Frustrating spins 2 and 5/2 on a ring of 5 with one edge capped

Sites 1, 2 have spin s = 5/2; sites 3, 4, 5, 6 have spin s = 2. H = Σ J Sᵢ·Sⱼ over 7 bonds:
J = 1 on 1–5, 1–6, 2–3, 2–6, 3–4, 4–5
J = x on 1–2
As x rises from 0, bound the first point x* at which the ground state's total spin changes.

Bounds are rounded outwards (lower ones down, upper ones up), and the intercepts and slopes of the states' lines are rounded up. Percentages come from the printed bounds.

Write H = A + xB. For x ≤ 0, Lieb–Mattis applies to the sublattices {1,2,4} and {3,5,6}, of spins 2×5/2 + 2 = 7 and 3×2 = 6, so S = 1. Let E be the lowest energy with S = 1, and F that of the other 13 sectors. Certified diagonalization (<0.1 s) gives, at x = 0:
S | multiplets | energy ≥ | slope ⟨B⟩ ≤
0 | 75 | −29.847 | 0.625
1 | 211 | −33.232 | 5.827
2 | 311 | −31.847 | 5.852
3 | 363 | −29.770 | 5.888
4 | 365 | −27.005 | 5.930
The 9 sectors left out have energy ≥ −23.556.

Split B into solvable pieces:
  S₁·S₂ ≥ −(5/2)×(5/2 + 1) = −8.75
So B ≥ −8.75. By Weyl, F ≥ −31.847 − 8.75x while E's state at x = 0 gives E ≤ −33.231 + 5.827x, so x* ≥ 1.384/14.577 ≥ 0.0949.

E and F are concave, so they lie above their chords and below their states' lines ⟨A⟩ + x⟨B⟩. The spin holds while one of E's lines is under F's chords, and has changed once one of F's lines is under E's chords. A coarse scan first finds the spin changed at x = 1, so start there.
x = 1: E ≥ −29.322 with line −25.181 − 4.14x, and F ≥ −29.803 (S = 0) with line −28.848 − 0.954x.
  −33.231 + 5.827x minus F's chord is −1.384 at 0 and 2.399 at 1, so x* ≥ 1×1.384/3.783 ≥ 0.36.
  −28.848 − 0.954x minus E's chord is 4.384 at 0 and −0.48 at 1, so x* ≤ 1×4.384/4.864 ≤ 0.91.
x = 0.5: E ≥ −30.423 with line −33.076 + 5.309x, and F ≥ −29.639 (S = 0) with line −29.711 + 0.147x.
  [0, 0.5] is safe: at worst, at 0.5, −30.421 < −29.639.
  −33.076 + 5.309x minus F's chord is −0.7825 at 0.5 and 2.036 at 1, so x* ≥ 0.5 + 0.5×0.7825/2.8185 ≥ 0.63.
  −28.848 − 0.954x minus E's chord is 1.098 at 0.5 and −0.48 at 1, so x* ≤ 0.5 + 0.5×1.098/1.578 ≤ 0.85.
x = 0.7: E ≥ −29.407 with line −32.762 + 4.794x, and F ≥ −29.641 (S = 0) with line −29.509 − 0.186x.
  −32.762 + 4.794x minus F's chord is −0.726 at 0.5 and 0.2348 at 0.7, so x* ≥ 0.5 + 0.2×0.726/0.9608 ≥ 0.6511.
  −29.509 − 0.186x minus E's chord is 0.821 at 0.5 and −0.2322 at 0.7, so x* ≤ 0.5 + 0.2×0.821/1.0532 ≤ 0.6560.
x = 0.654: E ≥ −29.6307 with line −32.8634 + 4.9432x, and F ≥ −29.6341 (S = 0) with line −29.5688 − 0.0997x.
  −32.8634 + 4.9432x minus F's chord is −0.7528 at 0.5 and 0.0035528 at 0.654, so x* ≥ 0.5 + 0.154×0.7528/0.7563528 ≥ 0.6532.
  −29.5688 − 0.0997x minus E's chord is 0.80435 at 0.5 and −0.0033038 at 0.654, so x* ≤ 0.5 + 0.154×0.80435/0.8076538 ≤ 0.6534.

So 0.6532 ≤ x* ≤ 0.6534. The width is 0.031% of the lower end, and Weyl's bound reached 15% of that end. To first order in x, S = 0 would cross at (−29.847 + 33.232)/(5.827 − 0.625) ≈ 0.651. Classical spins start to cant near 0.578. Further diagonalization finds a ground state with S = 0 at x = 0.655 and 1; S = 1 at x = 1.5; S = 2 at x = 2 and 3; S = 3 at x = 5 and 10.